Bounds on the magnetization of the extended Hubbard model on a chain with 7-rings and five sites per cell at n = 6/5

Spin-½ electrons move on an infinite one-dimensional lattice with sites A, B, C, D and E in each cell. Each cell's bonds, with the far end's cell offset in brackets, are of four types:
  α: A–D
  β: A–E, D–B(1)
  γ: B–C, C–E
  δ: A–D(1)
Coordination numbers are 3 for A and D, and 2 for B, C and E.

  H = Σ_bonds [−t T_ij + V n_i n_j] + Σ_sites U d_i,

with T_ij = Σ_σ (c†_iσ c_jσ + h.c.), n_i = n_i↑ + n_i↓ and d_i = n_i↑ n_i↓. Here t = 1, V = 1 and U = 16. There are n = 6/5 electrons per site, or 6 per cell. Let m be twice the total Sᶻ per site, and e(m) the lowest energy per site at that m. How large can m be in a ground state, with and without a field term −b m?

Bounds are rounded outwards (lower ones down, upper ones up), and the lines' intercepts down; a tiny safety margin can shift even round values. Percentages come from the printed numbers, and the percentage of saturation is rounded up.

Lower bounds come from Anderson's argument. In a symmetry-averaged state equivalent terms have equal means, so one cell of H − μ Σ n_i − 2bSᶻ has the same mean as any cluster operator h with the same total coefficient for each type of term. That mean is at least the lowest level of h over all particle numbers, or the sum of these if several clusters share h. The equivalent sites are A ~ D and B ~ E. The coefficients are optimized on the sites A0 D0 E0 D1 (I) and A0 B0 C0 E0 (II), and then on A0 A1 D1 A2 B2 C2 E2, there with T_ij and S_i·S_j allowed on further pairs (S_i the spin at i), in 5 s a point. Sites are named by position, so B1 is site B of cell 1. Upper bounds are from matrix-product states of bond dimension up to 56. The gap between the two is given relative to the energy 0.616 that the lowest trial state gains over uncorrelated sites, filled at random so as to minimize just the on-site terms. These have energy 4.928.

At m = 1/5, with sites numbered from 1 as listed, the coefficients on four sites, at μ = 16.63 and b = 0.12, round to
  h on I = −T_12 − 1.32 T_13 − T_14 + 20.82 d_1 + 4.47 d_2 + 4.47 d_4 + 11.9 d_3 + n_1 n_2 + 3.42 n_1 n_3 + n_1 n_4 − 23.4 n_1 − 4.85 n_2 − 4.85 n_4 − 14.62 n_3 − 0.4 Sᶻ_1 − 0.04 Sᶻ_2 − 0.04 Sᶻ_4 − 0.18 Sᶻ_3.
  h on II = −0.68 T_14 − 0.75 T_23 − 1.25 T_34 + 2.24 d_1 + 5.26 d_2 + 14.84 d_4 + 16 d_3 − 1.42 n_1 n_4 − 0.04 n_2 n_3 + 2.04 n_3 n_4 − 0.16 n_1 − 4.57 n_2 − 14.07 n_4 − 16.63 n_3 − 0.02 Sᶻ_2 − 0.28 Sᶻ_4 − 0.24 Sᶻ_3.
With 0, 1, 2, … electrons the lowest levels are about 0.00, −23.89, −35.35, −39.70, −43.300, −43.300, −42.66, −41.19, −32.10 on I; 0.00, −17.30, −29.22, −33.91, −35.625, −35.627, −35.41, −34.57, −30.20 on II. The proved minima give e ≥ [−43.3004 − 35.6275 + 16.63 × 6 + 0.12]/5 ≥ 4.194.

At m = 2/3, the coefficients on four sites, at μ = 16.61 and b = 0.39, round to
  h on I = −T_12 − 1.39 T_13 − T_14 + 18.38 d_1 + 6 d_2 + 6 d_4 + 16.19 d_3 + n_1 n_2 + 3.58 n_1 n_3 + n_1 n_4 − 21.06 n_1 − 6.32 n_2 − 6.32 n_4 − 19.03 n_3 − 0.98 Sᶻ_1 − 0.25 Sᶻ_2 − 0.24 Sᶻ_4 − 0.61 Sᶻ_3.
  h on II = −0.61 T_14 − 0.96 T_23 − 1.04 T_34 + 1.62 d_1 + 4.21 d_2 + 11.6 d_4 + 16 d_3 − 1.58 n_1 n_4 − 1.46 n_2 n_3 + 3.46 n_3 n_4 + 0.48 n_1 − 1.97 n_2 − 12.22 n_4 − 16.61 n_3 − 0.09 Sᶻ_1 − 0.27 Sᶻ_2 − 0.68 Sᶻ_4 − 0.78 Sᶻ_3.
The levels are about 0.00, −22.32, −37.48, −43.23, −48.381, −48.381, −47.56, −46.18, −36.57 on I; 0.00, −17.29, −26.22, −29.75, −30.908, −30.903, −30.889, −30.34, −25.53 on II. The proved minima give e ≥ [−48.3809 − 30.9080 + 16.61 × 6 + 0.39 × 10/3]/5 ≥ 4.334. A separate certificate, not shown, has less rounded coefficients, and its own minima over all particle numbers give 4.335.

The table's other lower bounds, including all those on 7 sites, come from separate certificates that are not shown. Unless stated otherwise, what follows uses the better lower bound in each row. Full polarization is m = 4/5. Each certificate holds at every m, as a line of slope b below e(m).
m | lower bound, 4 sites | lower bound, 7 sites | upper bound | gap | the better bound's line
0 | 4.184 | 4.232 | 4.312 | 13% | 4.232
1/5 | 4.194 | 4.245 | 4.323 | 13% | 4.218 + 0.134m
2/5 | 4.241 | 4.279 | 4.346 | 11% | 4.191 + 0.218m
8/15 | 4.285 | 4.318 | 4.381 | 10% | 4.115 + 0.379m
3/5 | 4.309 | 4.344 | 4.400 | 9.1% | 4.101 + 0.405m
2/3 | 4.335 | 4.371 | 4.420 | 8.0% | 4.093 + 0.417m
4/5 | 4.399 | 4.439 | 4.460 | 3.4% | –
At full polarization any large enough b will do, so no line is listed.

Without a field, no line may lie above a trial energy at the ground state's m. Here the state with m = 0 reaches 4.312, so m ≤ (4.312 − 4.115)/0.379 ≤ 0.52. That is 65% of saturation at most. By convexity and spin reversal e(0) is the minimum, so full polarization costs at least 4.439 − 4.312 = 0.127 and at most 4.460 − 4.232 = 0.228 per site. To beat the state with m = 2/5, saturation needs b ≥ (4.439 − 4.346)/0.4 ≥ 0.232.

In a field, m minimizes e − bm. A line a + sm and a trial value Φ of e − bm then require a + (s − b)m ≤ Φ.
  At b = 0.08 the state with m = 1/5 reaches 4.307, so m ≤ (4.307 − 4.101)/(0.405 − 0.08) ≤ 0.64.
  At b = 0.16 the state with m = 2/5 reaches 4.282, so m ≤ (4.282 − 4.093)/(0.417 − 0.16) ≤ 0.74.
  At b = 0.34 the state with m = 4/5 reaches 4.188, so m ≥ (4.188 − 4.218)/(0.134 − 0.34) ≥ 0.14.
  At b = 0.26 the table's lines give no useful limit on m.

Convexity also brackets the field that holds a given m between chords (lower limits under 0.01 are left out):
  m = 1/5: b ≤ (4.460 − 4.245)/0.6 ≤ 0.36
  m = 2/5: b ≤ (4.460 − 4.279)/0.4 ≤ 0.46
  m = 8/15: b ≥ (4.318 − 4.312)/(8/15) ≥ 0.01 and b ≤ (4.460 − 4.318)/(4/15) ≤ 0.54
  m = 3/5: b ≥ (4.344 − 4.312)/0.6 ≥ 0.05 and b ≤ (4.460 − 4.344)/0.2 ≤ 0.58
  m = 2/3: b ≥ (4.371 − 4.323)/(7/15) ≥ 0.10 and b ≤ (4.460 − 4.371)/(2/15) ≤ 0.67